A sum of squares for a Kitaev–Γ model on an infinite chain of period two

Each site has a spin ½ with Pauli matrices X, Y, Z, and a string is a product of these. H is the sum of h over all shifts of the site numbers by multiples of 2. Enclose the ground-state energy per cell, e₀, for
  h = −3Z₁Z₂ − X₂X₃ − X₁Y₂ − Y₁X₂ − Y₂Z₃ − Z₂Y₃

Bounds are rounded outwards (lower ones down, upper ones up). Unless stated otherwise, percentages come from the rounded numbers as printed.

Giving each term its own lowest eigenvalue, e₀ ≥ −8. The aim is to write the energy as a constant plus squares A†A, whose means cannot be negative. H is unchanged by shifts. Average the ground state over them, and write ≃ between operators that then have equal means. In A†A, two strings with real coefficients leave a cross term only if they commute, and a relative factor i reverses that. Take
  A₁ = 10 − 4X₁Y₂ − 4Y₁X₂ − 5Z₂Y₃ + 3iZ₂X₃Z₄
    A₁†A₁ = 166 − 80X₁Y₂ − 80Y₁X₂ − 100Z₂Y₃ + 32Z₁Z₂ + 24X₁X₂X₃Z₄ − 24Y₁Y₂X₃Z₄ − 30Z₃Z₄ ≃ 166 − 80X₁Y₂ − 80Y₁X₂ − 100Z₂Y₃ + 2Z₁Z₂ + 24X₁X₂X₃Z₄ − 24Y₁Y₂X₃Z₄
  A₂ = 10 − 9Z₃Z₄ − 3X₄X₅ − 3Y₄Z₅ + iX₁X₂Y₃ − iY₁Y₂Y₃
    A₂†A₂ = 201 − 180Z₃Z₄ − 60X₄X₅ − 60Y₄Z₅ − 18X₁X₂X₃Z₄ + 18Y₁Y₂X₃Z₄ + 18Z₄Y₅ + 2Z₁Z₂ ≃ 201 − 178Z₁Z₂ − 60X₂X₃ − 60Y₂Z₃ − 18X₁X₂X₃Z₄ + 18Y₁Y₂X₃Z₄ + 18Z₂Y₃
Let W = 3A₁†A₁ + 4A₂†A₂, and compare it with the energy term by term:
operator | coefficient in W | in 240h
Z₁Z₂ | 3·2 + 4·(−178) = −706 | −720
X₂X₃ | 4·(−60) = −240 | −240
X₁Y₂ | 3·(−80) = −240 | −240
Y₁X₂ | 3·(−80) = −240 | −240
Y₂Z₃ | 4·(−60) = −240 | −240
Z₂Y₃ | 3·(−100) + 4·18 = −228 | −240
X₁X₂X₃Z₄ | 3·24 + 4·(−18) = 0 | 0
Y₁Y₂X₃Z₄ | 3·(−24) + 4·18 = 0 | 0
1 | 3·166 + 4·201 = 1302 | 0
So 240h ≃ W − 1302 − 14Z₁Z₂ − 12Z₂Y₃. As ⟨W⟩ ≥ 0 and no string's mean exceeds 1 in size, e₀ ≥ (−1302 − 14 − 12)/240 = −83/15 ≥ −5.5334.

For an upper bound, start from the uniform mixture with Y₁X₂ = Z₁Z₂ = 1, repeated every two sites. With c = cos θ and s = sin θ, U = exp(iθG/2) has U†PU = cP + i·sPG if P anticommutes with G. Apply U, with all its repeats, in turn for
  G = Y₁Y₂Y₃, c₁ = 40/41, s₁ = 9/41
  G = Z₁X₂Z₃, c₂ = 40/41, s₂ = 9/41
Only products of the fixed strings have nonzero means in the starting state, so ⟨Z₁Z₂⟩ = c₁c₂ = 1600/1681, ⟨X₂X₃⟩ = c₁s₁c₂s₂ = 129600/2825761, ⟨X₁Y₂⟩ = c₁²c₂ = 64000/68921, ⟨Y₁X₂⟩ = c₁c₂² = 64000/68921, ⟨Y₂Z₃⟩ = c₁s₂ = 360/1681, ⟨Z₂Y₃⟩ = s₁c₂ = 360/1681. This gives ⟨h⟩ = −3·(1600/1681) − 129600/2825761 − 64000/68921 − 64000/68921 − 360/1681 − 360/1681 ≤ −5.1868.

Hence −5.5334 ≤ e₀ ≤ −5.1868, a gap of 6.7% of the trial energy's depth below the spectrum's mean (at 0). A ring of 12 sites gives −5.276 (uncertified). Of the unrounded lower bound's slack in that ring, in shares rounded to add up, the squares in turn hold 30%, 53%, and the leftover terms 17%.